Three charges in a plane: a lower bound from the local energy, built term by term

Particles 1, 2 and 3 move in the xy plane with masses 1, 4 and 2 and charges −1, −1 and 4, and their centre of mass is at rest. The distances of 1 and 2 from 3 are a and b, and from each other u. Throughout, ∇² stands for Σ∇ᵢ²/mᵢ and ∇f·∇g for Σ∇ᵢf·∇ᵢg/mᵢ, summed over the moving particles. E is the ground-state energy. In units with ħ = 1, in which the Coulomb energy of unit charges at unit distance is 1,
  H = −∇²/2 + V, with V = −4/a − 4/b + 1/u.
A large variational calculation gives E ≈ −57.7740 (computed), and the continuum starts at −128/3. The task is to prove a lower bound without a basis set.

The configurations are |a − b| ≤ u ≤ a + b. The cosines of the triangle's angles at 1, 2 and 3 are c₁ = (a² + u² − b²)/(2au), c₂ = (b² + u² − a²)/(2bu) and c = (a² + b² − u²)/(2ab). The lowest state is unique and has no nodes, so it is a function of a, b and u. With Δ = ∇²,
  |∇a|² = 3/2, |∇b|² = 3/4, |∇u|² = 5/4, ∇a·∇b = c/2, ∇a·∇u = c₁, ∇b·∇u = c₂/4, Δa = 3/(2a), Δb = 3/(4b), Δu = 5/(4u).

The local energy of φ = exp(−S) is
  W = Hφ/φ = V + ΔS/2 − |∇S|²/2.
For any state ψ of this form, integration by parts gives ⟨ψ|H − W|ψ⟩ = ∫|∇ψ − ψ∇φ/φ|²/2 ≥ 0, so E ≥ inf W (Barta's inequality). Here S must be finite inside the region. It may have cusps, but no kink across a surface, which would add a delta function to W. W is concave in the coefficients of S, so optimizing them is a convex problem with one constraint for each configuration, and only a few constraints are active. Adding a multiple of f to S changes W at the rate Δf/2 − ∇S·∇f. It can raise the best bound by at most its coefficient times the sum of these rates, weighted by the active constraints' Lagrange multipliers. Limits are for ε → 0⁺. Where W diverges, the constraint is that its leading coefficient is not negative, and the rates are those of that coefficient. The rates use the printed coefficients. Multipliers and optimized values are only computed. The multipliers add up to 1, apart from those where W diverges, and negligible ones are left out. “Proved” means that W ≥ the bound, with its denominators cleared, was verified rigorously for all configurations by Bernstein subdivision. Proved bounds are rounded down, and the gaps and their percentages come from the bounds and E as printed.

Start with S = αa + βb + γu, for which
  W = (3α − 16)/(4a) + (3β − 32)/(8b) + (5γ + 8)/(8u) − 3α²/4 − 3β²/8 − 5γ²/8 − αβc/2 − αγc₁ − βγc₂/4.
With γ = 0, β = 10.7 and α = 5.4, E ≥ −94 is proved, which leaves a gap of 36 to the computed E.
At the optimum, the active constraints are:
  (1) a = 1/ε + 0.2, b = 0.2, u = 1/ε (particle 1 far away, in line on the same side of 3): W → −3α²/4 − αβ/2 − αγ − 3β²/8 + βγ/4 − 5γ²/8 + 15β/8 − 20, multiplier 0.5
  (2) a = 0.2, b = 1/ε + 0.2, u = 1/ε (particle 2 far away, in line on the same side of 3): W → −3α²/4 − αβ/2 + αγ − 3β²/8 − βγ/4 − 5γ²/8 + 15α/4 − 20, multiplier 0.5
  (3) a = 0.2 + ε, b = ε, u = 0.2 (particle 2 at 3, in line on the same side of 3): εW → 3β/8 − 4, multiplier 26
  (4) a = ε, b = 0.2 + ε, u = 0.2 (particle 1 at 3, in line on the same side of 3): εW → 3α/4 − 4, multiplier 15
Constraint (1) lies on a = 1/ε + ℓ, b = ℓ, u = 1/ε for some ℓ, where
  W → (3β − 32)/(8ℓ) − 3(α + β/3 + 2γ/3)²/4 − 7(β − γ)²/24.

Each new term comes from a scan of simple ones, with constants sized from the variational wave function. Every candidate in turn is added, with all the coefficients roughly optimized, and one is picked by how much of the gap it closes, with a penalty for a long Δf. The other candidates shown are sampled afterwards, favouring those that gain, but leaving out any that beat it or nearly tie. Pairs of the candidates shown are tried too, though some may be skipped. A pair is kept only if it looks clearly better than those tried that include the term picked and have no tiny coefficient. The search also tries dropping a term that it added earlier, or changing any constant in it. These tries are reported only when they are adopted.

Round 1. About 180 candidates are tried for a term δf, including these:
  f = a²/(b + u), Δf = 6/(b + u) − 3a²/(4b(b + u)²) − 5a²/(4u(b + u)²) − 2a(c + 2c₁)/(b + u)² + a²(4 + c₂)/(b + u)³.
  f = ln(1/200 + (u − a)²), Δf = −3(u − a)/(a(1/200 + (u − a)²)) + 5(u − a)/(2u(1/200 + (u − a)²)) + (11 − 8c₁)/(2(1/200 + (u − a)²)) + (8c₁ − 11)(u − a)²/(1/200 + (u − a)²)².
  f = ln(0.3 + b), Δf = 3/(4b(0.3 + b)) − 3/(4(0.3 + b)²).
  f = ab/(a + b), Δf = (3a⁴ + a³b − 2ab³ − 4abu² + 6b⁴)/(4ab(a + b)³).
  f = bu/(2 + a + b + u).
  f = 1/(1 + b + u), Δf = −3/(4b(1 + b + u)²) − 5/(4u(1 + b + u)²) + (4 + c₂)/(1 + b + u)³.
With all the coefficients optimized again:
  f | rates at (1), (2), (3), (4) | weighted sum | best δ | bound
  a²/(b + u) | −15, 0, −0.38, 0 | −17 | −0.83 | −85
  ln(1/200 + (u − a)²) | −110, 0, 0, −6.7 | −160 | no gain (meaning under about 1% of what is left to gain)
  ln(0.3 + b) | −19, 0, 1.3, 0 | 24 | 0.16 | −91
  ab/(a + b) | −8.9, −9.7, 0.38, 0.75 | 12 | 0.58 | −88
  bu/(2 + a + b + u) | −4.4, 0.43, 0.031, −0.0052 | −1.3 | no gain
  1/(1 + b + u) | 0, 0, −0.26, 0 | −6.8 | no gain
Keep a²/(b + u), so that S = αa + βb + γu + δa²/(b + u).
With δ = −0.8, γ = 2, β = 10.2 and α = 5.42, E ≥ −86 is proved, which leaves a gap of 28.
At the optimum, the active constraints are:
  (1) a = 1.5/ε, b = 1.07/ε, u = 0.57/ε (both far away, 17° apart as seen from 3): multiplier 0.56
  (2) a = 1/ε, b = 1/ε² + 1/ε, u = 1/ε² (both far away, in line on the same side of 3): W → −3α²/4 − αβ/2 + αγ − 3β²/8 − βγ/4 − 5γ²/8, multiplier 0.44
  (3) a = ε, b = 1/ε + ε, u = 1/ε (particle 1 at 3, particle 2 far away, in line on the same side of 3): εW → 3α/4 − 4, multiplier 11
  (4) a = ε, b = 0.195ε, u = 1.195ε (both at 3, in line on opposite sides of 3): the coefficient of 1/ε in W, multiplier 5.3

Round 2. About 180 candidates are tried for a term ηf, including these:
  f = bu/(1 + b + u), Δf = 5b/(4u(1 + b + u)) + 3u/(4b(1 + b + u)) + c₂/(2(1 + b + u)) − b(15 + 2c₂)/(4(1 + b + u)²) − u(9 + 2c₂)/(4(1 + b + u)²) + bu(4 + c₂)/(1 + b + u)³.
  f = ln(0.1 + b), Δf = 3/(4b(0.1 + b)) − 3/(4(0.1 + b)²).
  f = bu/(b + u), Δf = −(2a²bu − 5b⁴ + 3b³u + bu³ − 3u⁴)/(4bu(b + u)³).
  f = bu/(0.3 + b + u), Δf = 5b/(4u(0.3 + b + u)) + 3u/(4b(0.3 + b + u)) + c₂/(2(0.3 + b + u)) − b(15 + 2c₂)/(4(0.3 + b + u)²) − u(9 + 2c₂)/(4(0.3 + b + u)²) + bu(4 + c₂)/(0.3 + b + u)³.
  f = ln(0.03 + a² + b²), Δf = 9/(0.03 + a² + b²) − 6a²/(0.03 + a² + b²)² − 3b²/(0.03 + a² + b²)² − 4abc/(0.03 + a² + b²)².
With all the coefficients optimized again:
  f | rates at (1), (2), (3), (4) | weighted sum | best η | bound
  bu/(1 + b + u) | −3.3, −2.6, 0, 0 | −3.0 | −0.65 | −83.0
  ln(0.1 + b) | 0, 0, 0, 19 | 100 | 0.23 | −74.1
  bu/(b + u) | −3.3, −2.6, 0, 1.1 | 2.8 | no gain
  bu/(0.3 + b + u) | −3.3, −2.6, 0, 0 | −3.0 | −0.64 | −83.0
  ln(0.03 + a² + b²) | 0, 0, 0, 0 | 0 | no gain
Keep ln(0.1 + b), so that S = αa + βb + γu + δa²/(b + u) + η ln(0.1 + b).
With η = 0.2, δ = −1.6, γ = 2.3, β = 9 and α = 5.6, E ≥ −74.8 is proved, which leaves a gap of 17.
At the optimum, the active constraints are:
  (1) a = 1/ε + 0.072, b = 0.072, u = 1/ε (particle 1 far away, in line on the same side of 3): multiplier 0.56
  (2) a = 0.097, b = 0.043, u = 0.104 (87° apart as seen from 3): multiplier 0.24
  (3) a = 0.022, b = 0.113, u = 0.091 (in line on the same side of 3): multiplier 0.17
  (4) a = 0.006, b = 0.003, u = 0.009 (in line on opposite sides of 3): multiplier 0.03

Round 3. About 180 candidates are tried for a term ζf, including these:
  f = bu/(a + b + u), Δf = −(a⁴ − 2a²b² + 2a²bu − 2a²u² − 5ab³ − 3au³ − 4b⁴ + 8b³u + 4bu³ − 2u⁴)/(4abu(a + b + u)²).
  f = ln(0.1 + a + b), Δf = 3/(2a(0.1 + a + b)) + 3/(4b(0.1 + a + b)) − (9 + 4c)/(4(0.1 + a + b)²).
  f = u²/(0.5 + u), Δf = 5(2 + 3u + 2u²)/(1 + 2u)³.
  f = (u − a)²/(0.5 + a + u)².
  f = ln(0.3 + a − b + u), Δf = 3/(2a(0.3 + a − b + u)) − 3/(4b(0.3 + a − b + u)) + 5/(4u(0.3 + a − b + u)) − (7 − 2c + 4c₁ − c₂)/(2(0.3 + a − b + u)²).
  f = (b − u)²/(0.1 + b + u), Δf = 3(b − u)/(2b(0.1 + b + u)) − 5(b − u)/(2u(0.1 + b + u)) + (4 − c₂)/(0.1 + b + u) − 3(b − u)²/(4b(0.1 + b + u)²) − 5(b − u)²/(4u(0.1 + b + u)²) + 2(b − u)/(0.1 + b + u)² + (4 + c₂)(b − u)²/(0.1 + b + u)³.
  f = (a − b)/(1 + a + b), Δf = 3/(2a(1 + a + b)) − 3/(4b(1 + a + b)) − 3(a − b)/(2a(1 + a + b)²) − 3(a − b)/(4b(1 + a + b)²) − 3/(2(1 + a + b)²) + (9 + 4c)(a − b)/(2(1 + a + b)³).
With all the coefficients optimized again:
  f | rates at (1), (2), (3), (4) | weighted sum | best ζ | bound
  bu/(a + b + u) | −1.9, −1.2, −4.2, 44 | −0.75 | −1.2 | −73.6
  ln(0.1 + a + b) | 0, −22, 39, 2100 | 64 | 0.069 | −71.9
  u²/(0.5 + u) | −4.3, 0.81, 3.4, 4.4 | −1.5 | −1.3 | −73.2
  (u − a)²/(0.5 + a + u)² | 0, 1.9, 5.6, 1.4 | 1.5 | 0.16 | −73.9
  ln(0.3 + a − b + u) | 0, −18, 130, 170 | 23 | 0.30 | −70.7
  (b − u)²/(0.1 + b + u) | 7.2, 6.0, 3.2, 6.2 | 6.2 | 0.31 | −73.2
  (a − b)/(1 + a + b) | 0, −0.96, 28, 2.7 | 4.6 | 0.42 | −72.9
Keep ln(0.3 + a − b + u), so that S = αa + βb + γu + δa²/(b + u) + η ln(0.1 + b) + ζ ln(0.3 + a − b + u).
With ζ = 0.3, η = 0.14, δ = −0.9, γ = 1.2, β = 9.8 and α = 4.45, E ≥ −71.2 is proved, which leaves a gap of 13.
At the optimum, the active constraints are:
  (1) a = 0.152, b = 0.054, u = 0.136 (63° apart as seen from 3): multiplier 0.765
  (2) a = 0.019, b = 0.301, u = 0.282 (in line on the same side of 3): multiplier 0.13
  (3) a = 0.52, b = 0.07, u = 0.45 (in line on the same side of 3): multiplier 0.1
  (4) a = 0.0034, b = 0.00071, u = 0.00411 (in line on opposite sides of 3): multiplier 0.005

Round 4. About 170 candidates are tried for a term κf, including these:
  f = bu/(0.2 + a + b + u).
  f = (b − u)²/(1 + b + u), Δf = 3(b − u)/(2b(1 + b + u)) − 5(b − u)/(2u(1 + b + u)) + (4 − c₂)/(1 + b + u) − 3(b − u)²/(4b(1 + b + u)²) − 5(b − u)²/(4u(1 + b + u)²) + 2(b − u)/(1 + b + u)² + (4 + c₂)(b − u)²/(1 + b + u)³.
  f = (b − u)²/(0.1 + b + u).
  f = ln(0.05 + a² + b² + u²), Δf = 40(7 + 30a² + 120b² + 60u²)/(1 + 20a² + 20b² + 20u²)².
  f = b²/(0.1 + b), Δf = 3/(0.1 + b) − 15b/(4(0.1 + b)²) + 3b²/(2(0.1 + b)³).
  f = b²/(0.03 + b), Δf = 3/(0.03 + b) − 15b/(4(0.03 + b)²) + 3b²/(2(0.03 + b)³).
With all the coefficients optimized again:
  f | rates at (1), (2), (3), (4) | weighted sum | best κ | bound
  bu/(0.2 + a + b + u) | −1.0, −5.2, −1.7, 12 | −1.6 | −0.99 | −70.1
  (b − u)²/(1 + b + u) | 1.8, 0.68, 3.1, −1.1 | 1.8 | 0.47 | −70.1
  (b − u)²/(0.1 + b + u) | 7.2, 1.6, 8.9, −11 | 6.6 | 0.68 | −68.0
  ln(0.05 + a² + b² + u²) | −8.1, −5.2, −27, 140 | −8.9 | no gain
  b²/(0.1 + b) | 0.98, −8.2, −1.1, 15 | −0.35 | no gain
  b²/(0.03 + b) | −0.47, −8.8, −2.9, 47 | −1.6 | no gain
Keep (b − u)²/(0.1 + b + u), so that S = αa + βb + γu + δa²/(b + u) + η ln(0.1 + b) + ζ ln(0.3 + a − b + u) + κ(b − u)²/(0.1 + b + u).
With κ = 0.7, ζ = 0.5, η = 0.23, δ = −0.7, γ = 0.4, β = 9.96 and α = 3.7, E ≥ −68.6 is proved, which leaves a gap of 11.
At the optimum, the active constraints are:
  (1) a = 0.116, b = 0.031, u = 0.111 (73° apart as seen from 3): multiplier 0.478
  (2) a = 0.071, b = 0.19, u = 0.163 (57° apart as seen from 3): multiplier 0.45
  (3) a = 1/ε + 0.013, b = 0.013, u = 1/ε (particle 1 far away, in line on the same side of 3): multiplier 0.05
  (4) a = 0.38, b = 0.019, u = 0.361 (in line on the same side of 3): multiplier 0.02
  (5) a = 0.001, b = 0.201, u = 0.2 (in line on the same side of 3): multiplier 0.002

Round 5. About 170 candidates are tried for a term νf, including these:
  f = ln(0.2 + a² + b² + u²), Δf = 5(14 + 15a² + 60b² + 30u²)/(1 + 5a² + 5b² + 5u²)².
  f = ln(0.5 + a² + b² + u²), Δf = 4(7 + 3a² + 12b² + 6u²)/(1 + 2a² + 2b² + 2u²)².
  f = u/(0.1 + a + b), Δf = 5/(4u(0.1 + a + b)) − (4c₁ + c₂)/(2(0.1 + a + b)²) − 3u/(2a(0.1 + a + b)²) − 3u/(4b(0.1 + a + b)²) + u(9 + 4c)/(2(0.1 + a + b)³).
  f = u²/(0.2 + u), Δf = 5/(0.2 + u) − 25u/(4(0.2 + u)²) + 5u²/(2(0.2 + u)³).
  f = ln(0.03 + b), Δf = 3/(4b(0.03 + b)) − 3/(4(0.03 + b)²).
  f = bu/(0.3 + b + u).
With all the coefficients optimized again:
  f | rates at (1), (2), (3), (4), (5) | weighted sum | best ν | bound
  ln(0.2 + a² + b² + u²) | 11, 2.0, 0, −15, 8.8 | 5.9 | 0.28 | −67.3
  ln(0.5 + a² + b² + u²) | 5.2, 1.5, 0, −7.8, 4.9 | 3.0 | 0.22 | −67.6
  u/(0.1 + a + b) | −1.1, 18, 0, 2.6, −1600 | 4.4 | no gain
  u²/(0.2 + u) | 1.3, 1.3, −1.9, −0.73, 3.5 | 1.1 | 2.6 | −65.5
  ln(0.03 + b) | −42, −39, 270, 65, −42 | −23 | −0.017 | −67.8
  bu/(0.3 + b + u) | 0.26, −1.5, 20, 4.8, −1.3 | 0.54 | 11 | −65.7
Keep u²/(0.2 + u), so that S = αa + βb + γu + δa²/(b + u) + η ln(0.1 + b) + ζ ln(0.3 + a − b + u) + κ(b − u)²/(0.1 + b + u) + νu²/(0.2 + u).
With ν = 2.6, κ = 0.8, ζ = 0.6, η = 0.31, δ = −0.75, γ = −1.9, β = 9.8 and α = 3.45, E ≥ −65.8 is proved, which leaves a gap of 8.0.
At the optimum, the active constraints are:
  (1) a = 0.132, b = 0.041, u = 0.125 (71° apart as seen from 3): multiplier 0.51
  (2) a = 0.088, b = 0.23, u = 0.2 (59° apart as seen from 3): multiplier 0.31
  (3) a = 1.174, b = 0.024, u = 1.15 (in line on the same side of 3): multiplier 0.11
  (4) a = 0.016, b = 12.3, u = 12.316 (in line on opposite sides of 3): multiplier 0.05
  (5) a = 1/ε + 0.022, b = 0.022, u = 1/ε (particle 1 far away, in line on the same side of 3): multiplier 0.02
  (6) a = ε, b = 0.55ε, u = 1.55ε (both at 3, in line on opposite sides of 3): the coefficient of 1/ε in W, multiplier 1.6
  (7) a = 1/ε, b = 1/ε + ε, u = ε (particles 1 and 2 together, both far away): εW → 5γ/8 − 5δ/8 + 25ζ/12 − 15κ/8 + 1, multiplier 0.81

Round 6. About 170 candidates are tried for a term τf, including these:
  f = (b − u)²/(0.2 + a)², Δf = 3(b − u)/(2b(0.2 + a)²) − 5(b − u)/(2u(0.2 + a)²) + (4 − c₂)/(0.2 + a)² − 3(b − u)²/(a(0.2 + a)³) + 4(2c₁ − c)(b − u)/(0.2 + a)³ + 9(b − u)²/(0.2 + a)⁴.
  f = b²/(0.03 + b).
  f = b²/(0.1 + b).
  f = b²/(0.2 + a + b + u), Δf = 3/(0.2 + a + b + u) − 3b²/(2a(0.2 + a + b + u)²) − 5b²/(4u(0.2 + a + b + u)²) − b(15 + 8c + 4c₂)/(4(0.2 + a + b + u)²) + b²(7 + 2c + 4c₁ + c₂)/(0.2 + a + b + u)³.
  f = u²/(1 + a + b), Δf = 5/(1 + a + b) − 3u²/(2a(1 + a + b)²) − 3u²/(4b(1 + a + b)²) − u(4c₁ + c₂)/(1 + a + b)² + u²(9 + 4c)/(2(1 + a + b)³).
  f = b²/(0.5 + a + b + u), Δf = 3/(0.5 + a + b + u) − 3b²/(2a(0.5 + a + b + u)²) − 5b²/(4u(0.5 + a + b + u)²) − b(15 + 8c + 4c₂)/(4(0.5 + a + b + u)²) + b²(7 + 2c + 4c₁ + c₂)/(0.5 + a + b + u)³.
  f = ln(0.01 + b²), Δf = 3/(0.01 + b²) − 3b²/(0.01 + b²)².
With all the coefficients optimized again:
  f | best τ | bound
  (b − u)²/(0.2 + a)² | 0.18 | −64.7
  b²/(0.03 + b) | no gain
  b²/(0.1 + b) | 1.1 | −65.3
  b²/(0.2 + a + b + u) | −3.0 | −64.5
  u²/(1 + a + b) | no gain
  b²/(0.5 + a + b + u) | −4.3 | −63.9
  ln(0.01 + b²) | 0.025 | −65.3
Keep b²/(0.5 + a + b + u), so that S = αa + βb + γu + δa²/(b + u) + η ln(0.1 + b) + ζ ln(0.3 + a − b + u) + κ(b − u)²/(0.1 + b + u) + νu²/(0.2 + u) + τb²/(0.5 + a + b + u).
With τ = −4, ν = 3.1, κ = 1, ζ = 0.7, η = 0.14, δ = −0.56, γ = −2.46, β = 11.74 and α = 3, E ≥ −64.1 is proved, which leaves a gap of 6.3.

In all, S = 3a + 11.74b − 2.46u − 0.56a²/(b + u) + 0.14 ln(0.1 + b) + 0.7 ln(0.3 + a − b + u) + (b − u)²/(0.1 + b + u) + 3.1u²/(0.2 + u) − 4b²/(0.5 + a + b + u)
gives E ≥ −64.1. The gap is 17% of the first one, and 42% of the binding energy. Optimized, all the terms give −63.9, and leaving out one that was added earlier would give:
  without a²/(b + u): −69.9
  without ln(0.1 + b): −64.9
  without ln(0.3 + a − b + u): −70.4
  without (b − u)²/(0.1 + b + u): −70.3
  without u²/(0.2 + u): −67.5